Forces and potentials from energy bounds for ¹Σ⁺, ³Σ⁺ and ³Π in CBe⁸⁺ at R = 0.6 bohr

Two electrons move in the continuum around fixed nuclei: C and Be are a distance R apart, where R = 0.6. In atomic units Ĥ = h₁ + h₂ + 1/r₁₂, with h = −∇²/2 − 6/r_C − 4/r_Be. Energies omit the nuclear repulsion, 24/0.6 = 40. The point group is C∞v, of whose rotations about the z axis only multiples of 45° are used to sort the states. In each of the sectors ¹Σ⁺ (totally symmetric), ³Σ⁺ and ³Π (transforming like x), the levels are E₀ ≤ E₁ ≤ …, with each multiplet counted once. What does an enclosure of E₀ prove about the exact state?

Bounds are rounded outwards (lower ones and ρ down, upper ones up), and the factor 2λ + 2c − s is rounded up. Relative widths come from the printed numbers.

Certified lower bounds on the levels of h include −25.026 (1σ), −16.206 (2σ), −9.784 (1π), −8.287 (3σ), −6.407 (4σ), −5.725 (2π) and −4.725 (3π). Their sums bound the levels of Ĥ, as the repulsion is positive. Bazley's projection, 1/r₁₂ ≥ (Q r₁₂ Q)⁻¹ with Q spanned by the pairs of 21 orbitals, restores part of it:

sector | some low configurations without repulsion | Bazley's E₀ ≥ | Bazley's E₁ ≥
¹Σ⁺ | (1σ)² −50.052, 1σ 2σ −41.232, 1σ 3σ −33.313 | −46.958 | −39.068
³Σ⁺ | 1σ 2σ −41.232, 1σ 3σ −33.313, 1σ 4σ −31.433 | −39.640 | −32.075
³Π | 1σ 1π −34.810, 1σ 2π −30.751, 1σ 3π −29.751 | −33.324 | −29.737

A normalized ψ of K correlated Gaussians has λ = ⟨Ĥ⟩ and r = (Ĥ − λ)ψ. Even with half its kinetic energy, h is certified to stay above −45. So with T the electrons' kinetic energy and any s > 0, Ĥ + c ≥ (T + s)/2 for c = 90 + s/2. Given ρ ≤ E₁ and μ ≥ ⟨r|(Ĥ + c)⁻¹|r⟩, the weighted Temple inequality bounds λ − E₀ by ε = μ(ρ + c)/(ρ − λ). Where Bazley's bound on E₀ is closer, ε is the distance to that. The part χ of ψ orthogonal to the exact state lies above ρ and has ⟨χ|Ĥ − E₀|χ⟩ ≤ ε, so ‖χ‖² ≤ b = ε/(ρ − λ) and ⟨χ|T|χ⟩ ≤ τ = 2ε + (2λ + 2c − s)b. By hydrogen's inequality ⟨χ|1/r|χ⟩ ≤ ‖χ‖‖∇χ‖, its 1/r₁₂ is at most √(bτ), and its Σ1/r over both electrons twice that. For an operator A ≥ 0, √⟨A⟩ obeys the triangle inequality, so the exact mean lies between the two values (√⟨ψ|A|ψ⟩ ± √⟨χ|A|χ⟩)², once the larger is divided by 1 − b. Each step is rounded outwards, with μ covering the rounding of λ, and each ± has one more unit in its last digit for the rounding of the root before it.

¹Σ⁺ has ρ = −39.07, s = 20 and c = 100. Some smaller bases give:

K | λ | μ | ε | b | τ | √(T in ψ) ± √τ | exact T
32 | −46.6601 | 0.00625 | 0.0502 | 0.00662 | 0.675 | 5.546 ± 0.823 | [22, 41]
64 | −46.66242 | 0.000499 | 0.00401 | 0.000529 | 0.0539 | 5.546 ± 0.234 | [28.2, 33.5]
128 | −46.662603 | 3.11×10⁻⁵ | 0.000250 | 3.30×10⁻⁵ | 0.00337 | 5.5457 ± 0.0582 | [30.1, 31.5]

At K = 256 (25 s), λ = −46.6626133 and μ = 4.02×10⁻⁶. Rounding up, ε = 0.0000323, b = 0.0000323/7.5926133 = 4.26×10⁻⁶, τ = 2·0.0000323 + 86.68·4.26×10⁻⁶ = 0.000434 and √(bτ) = 4.30×10⁻⁵.

A | mean in ψ | its root ± √(bound in χ) | exact mean | relative width
T | 30.75526 | 5.5457 ± 0.0210 | [30.52, 30.99] | 1.5%
1/r₁₂ | 3.208100 | 1.79112 ± 0.00657 | [3.184, 3.232] | 1.5%
Σ1/r_C | 10.709438 | 3.27253 ± 0.00929 | [10.64, 10.78] | 1.3%
Σ1/r_Be | 4.092336 | 2.02295 ± 0.00929 | [4.054, 4.131] | 1.9%

³Σ⁺ has ρ = −32.08, s = 20 and c = 100. Some smaller bases give:

K | λ | μ | ε | b | τ | √(T in ψ) ± √τ | exact T
32 | −39.6089 | 0.00926 | 0.0311 | 0.00414 | 0.480 | 5.542 ± 0.694 | [23, 40]
64 | −39.61226 | 0.000683 | 0.00616 | 0.000818 | 0.0948 | 5.542 ± 0.309 | [27.3, 34.3]
128 | −39.612518 | 6.44×10⁻⁵ | 0.000581 | 7.72×10⁻⁵ | 0.00895 | 5.5418 ± 0.0948 | [29.6, 31.8]

At K = 256 (23 s), λ = −39.612537 and μ = 1.16×10⁻⁵. Rounding up, ε = 0.000105, b = 0.000105/7.532537 = 1.40×10⁻⁵, τ = 2·0.000105 + 100.78·1.40×10⁻⁵ = 0.00163 and √(bτ) = 0.000152.

A | mean in ψ | its root ± √(bound in χ) | exact mean | relative width
T | 30.71145 | 5.5418 ± 0.0405 | [30.26, 31.17] | 3.0%
1/r₁₂ | 1.59599 | 1.2633 ± 0.0125 | [1.564, 1.628] | 4.0%
Σ1/r_C | 7.91472 | 2.8133 ± 0.0176 | [7.81, 8.02] | 2.7%
Σ1/r_Be | 6.10792 | 2.4714 ± 0.0176 | [6.02, 6.20] | 2.9%

³Π has ρ = −29.737, s = 20 and c = 100 (its Gaussians also reach ³Φ, which Bazley's bound puts above −28.926). Some smaller bases give:

K | λ | μ | ε | b | τ | √(T in ψ) ± √τ | exact T
32 | −33.281 | 0.00564 | 0.043 | 0.0122 | 1.47 | 4.80 ± 1.23 | [12, 37]
64 | −33.2832 | 0.000842 | 0.0167 | 0.00471 | 0.568 | 4.801 ± 0.755 | [16, 32]
128 | −33.28349 | 0.000154 | 0.00306 | 0.000863 | 0.105 | 4.801 ± 0.326 | [20.0, 26.4]

At K = 256 (26 s), λ = −33.28352 and μ = 8.08×10⁻⁵. Rounding up, ε = 0.00161, b = 0.00161/3.54652 = 0.000454, τ = 2·0.00161 + 113.44·0.000454 = 0.0548 and √(bτ) = 0.00499.

A | mean in ψ | its root ± √(bound in χ) | exact mean | relative width
T | 23.0513 | 4.801 ± 0.236 | [20.8, 25.4] | 20%
1/r₁₂ | 1.47768 | 1.2156 ± 0.0708 | [1.31, 1.66] | 24%
Σ1/r_C | 7.33871 | 2.7090 ± 0.1000 | [6.8, 7.9] | 15%
Σ1/r_Be | 3.44507 | 1.8561 ± 0.1000 | [3.08, 3.83] | 22%

The total energy E is E₀ ∈ [λ − ε, λ] plus the centres' own 40. The virial theorem gives the force on a uniform stretch, −R dE/dR = E + ⟨T⟩:

state | E | E + ⟨T⟩ | dE/dR | the frame tends to
¹Σ⁺ | [−6.6627, −6.6626] | [23.8573, 24.3274] | [−40.55, −39.76] | expand
³Σ⁺ | [0.3873, 0.3875] | [30.6473, 31.5575] | [−52.6, −51.0] | expand
³Π | [6.7148, 6.7165] | [27.5148, 32.1165] | [−53.6, −45.8] | expand

The exact means are ordered (with overlapping ones in braces) as follows.
T: ³Π < {³Σ⁺, ¹Σ⁺}
1/r₁₂: {³Π, ³Σ⁺} < ¹Σ⁺
Σ1/r_C: {³Π, ³Σ⁺} < ¹Σ⁺
Σ1/r_Be: ³Π < ¹Σ⁺ < ³Σ⁺